Lattice gas on the stretched triangular lattice, with V₁, V₂, V₃ and V₄

The infinite stretched triangular lattice consists of the integer points (x, y) with x + y even, with metric R² = x² + 5y². Each site has an occupation n = 0 or 1, and H = Σ V nᵢnⱼ, counting each pair once, with couplings labelled by symmetry class.

class | R² | example | pairs per site
1 | 4 | (0,0) to (2,0) | 1
2 | 6 | (0,0) to (1,1) | 2
3 | 14 | (0,0) to (3,1) | 2
4 | 16 | (0,0) to (4,0) | 1

Bound the least energy per site E₀ at each density θ from 0 to 1/2, for (V₁, V₂, V₃, V₄) = (4, 3, 3, 4), (20, 13, 4, 1), (10, 4, 6, 3) and (4, 1, 1, 1).

With spatial averages θ = ⟨n⟩ and P = ⟨nᵢnⱼ⟩, the energy per site is E = V₁P₁ + 2V₂P₂ + 2V₃P₃ + V₄P₄. An inequality that holds in every state of a small cluster can be averaged over all the cluster's symmetry images. That makes it a linear constraint on these moments in any configuration, periodic or not. Below, a, b, c, … are the values on a cluster's sites, in order, and brackets give the classes of their pairs. Coexisting domains of two structures attain the chord between their points (θ, E). Kanamori's method proves a chord to be E₀ by writing E minus the chord as a sum of nonnegative terms.

For (4, 3, 3, 4), E = 4P₁ + 6P₂ + 6P₃ + 4P₄. A search of periodic cells suggests these structures, with moments (θ, P₁, P₂, P₃, P₄):
I: the empty lattice; (0, 0, 0, 0, 0); E = 0
II: particles only where x ≡ 0 mod 5 (5-site cell); (1/5, 0, 0, 0, 0); E = 0
III: particles only where x ≡ 0, 2 mod 7 (7-site cell); (2/7, 1/7, 0, 0, 0); E = 4/7
IV: particles only where x − y ≡ 0 mod 3 (3-site cell); (1/3, 0, 1/6, 0, 0); E = 1
V: particles only where x ≡ 0, 1, 2 mod 7 (7-site cell); (3/7, 1/7, 2/7, 0, 0); E = 16/7
VI: particles only where x ≡ 0, 1, 2 mod 6 (6-site cell); (1/2, 1/6, 1/3, 0, 1/6); E = 10/3

Chord I–II is exact, as E = 4P₁ + 6P₂ + 6P₃ + 4P₄ ≥ 0.
On the 5-site cluster a (−2,0), b (0,0), c (2,0), d (−1,1), e (1,1) [ab, bc, de in class 1; ad, bd, be, ce in 2; ae, cd in 3; ac in 4], the integer N = a+b+c+d+e has ⟨N⟩ = 5θ and ⟨N²⟩ = 5θ + 6P₁ + 8P₂ + 4P₃ + 2P₄, so (N−1)(N−2) ≥ 0 gives L₁ = 1 − 5θ + 3P₁ + 4P₂ + 2P₃ + P₄ ≥ 0.
Chord II–III is exact, as E − ((20/3)θ − 4/3) = (4/3)L₁ + (2/3)P₂ + (10/3)P₃ + (8/3)P₄ ≥ 0.
On the 4-site cluster a (0,0), b (2,0), c (−1,1), d (3,1) [ab in 1; ac, bd in 2; ad, bc in 3; cd in 4], N = a+b+c+d has ⟨N⟩ = 4θ and ⟨N²⟩ = 4θ + 2P₁ + 4P₂ + 4P₃ + 2P₄, so (N−1)(N−2) ≥ 0 gives L₂ = 1 − 4θ + P₁ + 2P₂ + 2P₃ + P₄ ≥ 0.
Chord III–IV is exact, as E − (9θ − 2) = L₁ + L₂ + 2P₃ + 2P₄ ≥ 0.
On (−2,0), (0,0), (2,0) [ab, bc in 1; ac in 4], (a+b+c−1)(a+b+c−2) ≥ 0 gives L₃ = 1 − 3θ + 2P₁ + P₄ ≥ 0.
Chord IV–V is exact, as E − ((27/2)θ − 7/2) = 3L₂ + (1/2)L₃ + (1/2)P₄ ≥ 0.
On (0,0), (4,0), (1,1) [ac in 2; bc in 3; ab in 4], (a+b+c−1)(a+b+c−2) ≥ 0 gives L₄ = 1 − 3θ + P₂ + P₃ + P₄ ≥ 0.
Chord V–VI is exact, as E − ((44/3)θ − 4) = (8/3)L₂ + (2/3)L₃ + (2/3)L₄ ≥ 0.

So at chemical potential μ the ground state has θ = 1/5 for 0 < μ < 20/3, θ = 2/7 for 20/3 < μ < 9, θ = 1/3 for 9 < μ < 27/2 and θ = 3/7 for 27/2 < μ < 44/3. A linear program at fixed θ also bounds E₀, starting from the range that the one-site moment leaves each term alone (Fréchet's inequalities). The table gives its bound at the θ of II, III, IV, V and VI as larger clusters are admitted, and the worst gap there, relative to the 5/3 by which VI beats a random arrangement with the same θ, which has E = 5.

θ | 1/5 | 2/7 | 1/3 | 3/7 | 1/2 | gap
each term alone (Fréchet) | 0 | 0 | 0 | 0 | 0 | 200%
plus L on ≤ 3 sites | 0 | 0 | 0 | 8/7 | 2 | 80%
plus L on ≤ 4 sites | 0 | 3/7 | 1 | 16/7 | 10/3 | 8.6%
plus L on ≤ 5 sites | 0 | 4/7 | 1 | 16/7 | 10/3 | 0

For (20, 13, 4, 1), E = 20P₁ + 26P₂ + 8P₃ + P₄. The candidates are:
I: θ = 0, E = 0
II: θ = 1/5, E = 0
VII: particles only at (0,0), with periods (4,0), (2,2) (4-site cell); (1/4, 0, 0, 0, 1/4); E = 1/4
VIII: particles only where x ≡ 0 mod 3 (3-site cell); (1/3, 0, 0, 1/3, 0); E = 8/3
IX: particles only where x − y ≡ 0 mod 4 (2-site cell); (1/2, 0, 1/4, 1/4, 1/2); E = 9

Chord I–II is exact, as E = 20P₁ + 26P₂ + 8P₃ + P₄ ≥ 0.
Chord II–VII is exact, as E − (5θ − 1) = L₁ + 17P₁ + 22P₂ + 6P₃ ≥ 0.
On the parallelogram a (0,0), b (2,0), c (−1,1), d (1,1) [ab, cd in 1; ac, ad, bd in 2; bc in 3], N = a+b+c+d has ⟨N⟩ = 4θ and ⟨N²⟩ = 4θ + 4P₁ + 6P₂ + 2P₃, so (N−1)(N−2) ≥ 0 gives L₅ = 1 − 4θ + 2P₁ + 3P₂ + P₃ ≥ 0.
Chord VII–VIII is exact, as E − (29θ − 7) = L₁ + 6L₅ + 5P₁ + 4P₂ ≥ 0.
On the sites of L₄, (a−b+c)(a−b+c−1) ≥ 0 gives L₆ = θ + P₂ − P₃ − P₄ ≥ 0.
Chord VIII–IX is exact, as E − (38θ − 10) = (3/2)L₃ + (17/2)L₅ + (1/2)L₆ ≥ 0.
So θ = 1/5 for 0 < μ < 5, θ = 1/4 for 5 < μ < 29 and θ = 1/3 for 29 < μ < 38. At θ = 1/2 the linear program's bound, with Fréchet's inequalities always kept, drops from 9 to 25/3 without L₃, 37/6 without L₅ and 53/6 without L₆. No other single L matters there.

For (10, 4, 6, 3), E = 10P₁ + 8P₂ + 12P₃ + 3P₄. The candidates are:
I: θ = 0, E = 0
II: θ = 1/5, E = 0
IV: θ = 1/3, E = 4/3
X: particles only where x ≡ 0, 1 mod 5 (5-site cell); (2/5, 0, 1/5, 0, 1/5); E = 11/5
VI: θ = 1/2, E = 29/6

Chord I–II is exact, as E = 10P₁ + 8P₂ + 12P₃ + 3P₄ ≥ 0.
Chord II–IV is exact, as E − (10θ − 2) = 2L₁ + 4P₁ + 8P₃ + P₄ ≥ 0.
Chord IV–X is exact, as E − (13θ − 3) = 2L₁ + L₃ + 2P₁ + 8P₃ ≥ 0.
On (−2,0), (0,0), (1,1) [ab in 1; bc in 2; ac in 3], (a+b+c−1)(a+b+c−2) ≥ 0 gives L₇ = 1 − 3θ + P₁ + P₂ + P₃ ≥ 0.
Chord X–VI is exact, as E − ((79/3)θ − 25/3) = (4/3)L₂ + (5/3)L₃ + (16/3)L₇ + 4P₃ ≥ 0.
So θ = 1/5 for 0 < μ < 10, θ = 1/3 for 10 < μ < 13 and θ = 2/5 for 13 < μ < 79/3. At θ = 1/2 the linear program's bound drops from 29/6 to 4 without L₃ and 57/14 without L₇. No other single L matters there.

For (4, 1, 1, 1), E = 4P₁ + 2P₂ + 2P₃ + P₄. The candidates are:
I: θ = 0, E = 0
II: θ = 1/5, E = 0
IV: θ = 1/3, E = 1/3
X: θ = 2/5, E = 3/5
IX: θ = 1/2, E = 3/2

Chord I–II is exact, as E = 4P₁ + 2P₂ + 2P₃ + P₄ ≥ 0.
Chord II–IV is exact, as E − ((5/2)θ − 1/2) = (1/2)L₁ + (5/2)P₁ + P₃ + (1/2)P₄ ≥ 0.
Chord IV–X is exact, as E − (4θ − 1) = (1/2)L₁ + (1/2)L₃ + (3/2)P₁ + P₃ ≥ 0.
Chord X–IX is exact, as E − (9θ − 3) = L₃ + 2L₇ ≥ 0.
So θ = 1/5 for 0 < μ < 5/2, θ = 1/3 for 5/2 < μ < 4 and θ = 2/5 for 4 < μ < 9.

The searches whose results were kept took under 0.01 s, with candidate clusters and inequalities already listed.